Cutting tetradecaheptaene into fragments: lower bounds in the Hubbard model

The molecule is C₁₄H₁₆, with the SMILES C=CC=CC=CC=CC=CC=CC=C. Its 14 carbons, numbered in that order, have one π orbital each, and the 13 bonds are 1–2–…–14. The Hamiltonian is H = −t Σ hᵢⱼ + U Σ nᵢ↑nᵢ↓, where hᵢⱼ = Σσ (c†ᵢσ cⱼσ + h.c.) hops along a bond. Here t = 1 and U = 3, so energies are in units of t.

We bound E₀, the lowest energy of this finite lattice model with 14 π electrons, using interacting pieces of at most four atoms.

Bounds are rounded outwards (lower ones down, upper ones up), unless marked “about”. Gaps and percentages come from the printed numbers.

From above, the best determinant found, which breaks spin symmetry with |n↑ − n↓| up to 0.78, gives −7.791 and a matrix-product state of bond dimension 200 gives E₀ ≤ −9.223, with a hopping energy of −14.6. For a lower bound, put xᵢ = nᵢ − 1 and qᵢ = xᵢ²/2. Since Σxᵢ = 0, the on-site terms equal 3Σqᵢ. If H is cut into pieces, E₀ is at least the sum of their lowest eigenvalues, each taken over all electron numbers N and spins S (Anderson's bound).

Start with the stars (an atom and its neighbours). A piece that lies inside a larger one is dropped. Each term is shared equally among those of the 12 pieces that contain it. Like pieces share a row.

piece | how many | N, S | energy ≥
−h₁₂ − (1/2)h₂₃ + 3q₁ + (3/2)q₂ + q₃ | 2 | 3, 1/2 | −1.338
−(1/2)(h₂₃ + h₃₄) + (3/2)q₂ + q₃ + q₄ | 2 | 3, 1/2 | −0.863
−(1/2)(h₃₄ + h₄₅) + q₃ + q₄ + q₅ | 8 | 3, 1/2 | −0.911

So E₀ ≥ −2×1.338 − 2×0.863 − 8×0.911 = −11.690. The pieces' ground states disagree: ⟨h₂₃⟩ is 0.75 in {1, 2, 3} but 1.14 in {2, 3, 4} (the symmetry-averaged trial state has 0.84), and ⟨q₃⟩ is 0.049 in {1, 2, 3} but 0.160 in {2, 3, 4} (the trial state has 0.129). Moving a little of a term to the piece where it contributes the higher energy raises the sum.

The next table tunes the shares, then adds a free-electron piece that spans the whole graph (its minimum is −Σ|one-electron levels|), and then lets overlapping pieces trade terms Sᵢ·Sⱼ, xᵢxⱼ and longer hops that cancel in the sum.

pieces | how many | atoms in each | equal | tuned | free piece | trades | gap/hopping energy | seconds
bonds | 13 | 2 | −17.59 | −17.55 | −14.32 | −14.32 | 35% | 1.0
stars | 12 | 3 | −11.69 | −10.76 | −10.76 | −10.72 | 10% | 1.8
connected sets of four | 11 | 4 | −11.77 | −10.31 | −10.31 | −9.87 | 4.4% | 3.5

For the connected sets of four, the three steps remove 57%, 0% and 17% of the equal shares' gap. Without the free piece, the tuned bonds do worse than simply dropping U, which gives about −17.13.

Here is a whole certificate on the connected sets of four, with the shares from the column “tuned” rounded. Two pieces are left with no terms. Copies are images under the twofold symmetry of H. A piece's slack is its mean in the symmetry-averaged trial state less its bound.

piece | copies | N, S | energy ≥ | slack
−(h₁₂ + h₂₃) − 0.3h₃₄ + 3(q₁ + q₂) + 2.2q₃ − 0.4q₄ | 2 | 3, 1/2 or 5, 1/2 | −1.822 | 0.085
−0.7h₃₄ − 0.9h₄₅ − 0.2h₅₆ + 0.8q₃ + 3.2q₄ + 1.9q₅ − 0.2q₆ | 2 | 4, 0 | −1.423 | 0.202
−0.1(h₄₅ + h₆₇) − 0.2h₅₆ + 0.2q₄ + 0.7q₅ + 0.5q₆ − 0.1q₇ | 2 | 4, 0 | −0.318 | 0.055
−0.6h₅₆ − 0.8h₆₇ − 0.4h₇₈ + 0.4q₅ + 2.6q₆ + 2.3q₇ + 0.2q₈ | 2 | 4, 0 | −1.471 | 0.206
−0.1(h₆₇ + h₈₉) − 0.2h₇₈ + 0.1(q₆ + q₉) + 0.6(q₇ + q₈) | 1 | 4, 0 | −0.299 | 0.050

So E₀ ≥ −2×1.822 − 2×1.423 − 2×0.318 − 2×1.471 − 0.299 = −10.367. The slacks of all copies add up to 1.146, which is this certificate's gap up to rounding, and 36% of that lies in the piece on {5, 6, 7, 8} and its image. The best entry in the table of all the cuts gives −9.87 ≤ E₀ ≤ −9.223.